¹²⁴Pm in the d5/2–g7/2 shell model with pairing and quadrupole forces, spin 0

¹²⁴Pm is modelled as eleven protons and 13 neutrons outside an inert ¹⁰⁰Sn core, in the finite basis of the orbits 1d5/2 and 0g7/2 at ε = 0 and 0.2 MeV. They interact only through isovector pairing of time-reversed states, with G = 0.2 MeV (so that a J = 0 pair in one orbit gains (j + ½)G), and the force −0.02 MeV·(r₁r₂/b²)² P₂(cos θ₁₂) between distinct nucleons, for oscillator orbitals of length b. Bound E, the lowest of the 14 levels with spin I = 0.

Bounds are rounded outwards (lower ones down, upper ones up). Gaps come from the printed numbers.

Diagonal elements of the interaction V, in MeV:
d5/2–d5/2, J = 0…5: −0.74, −0.09, −0.01, 0.06, 0.07, −0.05
d5/2–g7/2, J = 1…6: −0.12, −0.05, 0.01, 0.08, 0.06, −0.06 (T = 0) and −0.12, −0.06, 0.02, 0.06, 0.06, −0.05 (T = 1)
g7/2–g7/2, J = 0…7: −0.94, −0.12, −0.07, −0.01, 0.05, 0.08, 0.05, −0.07
Between J = 0 pairs in d5/2, g7/2, V ≈ [−0.74, −0.70; −0.70, −0.94].

Average over all determinants of protons (d5/2)⁶ (g7/2)⁵, neutrons (d5/2)⁶ (g7/2)⁷. Pair counts times means of the unrounded V, isospin 0 then 1, are 21·(−0.0198) + 45·(−0.0123) for d5/2–d5/2, 36·(−0.0017) + 108·0.0017 for d5/2–g7/2 and 19.6875·(−0.0160) + 46.3125·(−0.0080) for g7/2–g7/2. With Σε = 2.4, this centroid, taken without regard to spin, is 0.87.

H is the sum over 276 pairs of V + (ε₁ + ε₂)/23, whose lowest eigenvalues, with their (J, T), are at least −1.544 (0, 1), −0.143 (1, 0), −0.122 (0, 1) and −0.114 (1, 1). So E ≥ 276·(−1.544) ≥ −426.15.

Minimizing ⟨H⟩ over two-body density matrices that obey necessary conditions gives a lower bound. Coupled to good angular momentum, the matrix has 43 entries, with ⟨I²⟩ = 0 and ⟨T²⟩ ≥ 2. D, Q and G require ⟨O†O⟩ ≥ 0 for O = aa, a†a† and a†a, and T1 and T2 require ⟨O†O + OO†⟩ ≥ 0 for a†a†a† and a†a†a, in blocks labelled by the rank and isospin of O. Where a row's optimum clearly violates a block not yet imposed, one is named. The last row gives up isospin averaging, to fix exactly Z = 11 valence protons.
conditions | blocks, largest size | E ≥ | gap | violated eigenvalue | time
D | 14, 3 | −216.97 | 9539% | G(1, 0): −14 | 10 ms
DQ | 28, 3 | −5.26 | 171% | G(1, 0): −0.21 | 30 ms
DG | 30, 4 | −3.60 | 98% | Q(4, 0): −0.14 | 40 ms
DQG | 44, 4 | −2.16 | 34% | T2(9/2, 1/2): −0.013 | 50 ms
+T1 | 63, 17 | −2.16 | 34% | T2(9/2, 1/2): −0.013 | 0.1 s
+T2 | 84, 49 | −1.98 | 26% | – | 0.8 s
+sharp Z | 88, 97 | −1.62 | 10% | – | 9 s
From above, diagonalization (504 states, 0.1 s) gives −1.39. So −1.62 ≤ E ≤ −1.39 MeV, with the lower bound from the +sharp Z row, whose own certificate isn't printed. Gaps to that upper bound are shares of 2.26 MeV, the trial state's gain below the centroid.

In the trial state, the DQG certificate's squares make up its gap of 0.77 MeV (T² 62%, Q 35%, G 3%). Of its 16 G blocks, these matter most. Listed, from unrounded values, are the lowest eigenvalue at the DQ optimum, the MeV lost if the block is dropped, its squares' value in the trial state, and the main transitions in its leading square (where that is well determined).
block | eigenvalue | loss | value | transitions
(5, 0) | −0.21 | 0.22 | 0.01 | 94% d5/2→d5/2
(7, 0) | −0.10 | 0.19 | 0.002 | 100% g7/2→g7/2
(6, 0) | −0.16 | 0.17 | 0.002 | 63% g7/2→d5/2, 37% d5/2→g7/2
(3, 0) | −0.21 | 0.15 | 0.01 | 67% g7/2→g7/2, 21% d5/2→d5/2, 7% g7/2→d5/2
(1, 0) | −0.21 | 0.064 | <0.001 | –
(4, 0) | −0.16 | 0.030 | 0.003 | 62% g7/2→d5/2, 38% d5/2→g7/2
(2, 0) | −0.16 | 0.012 | 0.001 | 64% g7/2→d5/2, 36% d5/2→g7/2

The orbits' occupations (uncertified), and the number of pairs in the fullest J = 0 isotriplet:
optimum | d5/2 | g7/2 | pairs
DQ | 10.72 | 13.28 | 6.24
DQG | 10.74 | 13.26 | 4.12
+T1 | 10.74 | 13.26 | 4.12
+T2 | 10.61 | 13.39 | 4.05
diagonalization | 10.65 | 13.35 | 3.82

The lowest level of each of these spins, with the same H, has these two lower bounds and upper bound:
I | DQG | +T2, proton number fixed exactly | E ≤
0 | −2.16 | −1.62 | −1.39
1 | −2.16 | −1.65 | −0.45
2 | −2.15 | −1.65 | −0.53
3 | −2.13 | −1.60 | −0.28
4 | −2.10 | −1.52 | −0.44
5 | −2.06 | −1.40 | −0.23
6 | −2.01 | −1.24 | −0.46
These figures can't order I = 1, 2, 3, 4 or 5 against I = 0. Above the I = 0 level, I = 6 lies at 0.15 to 1.16 MeV.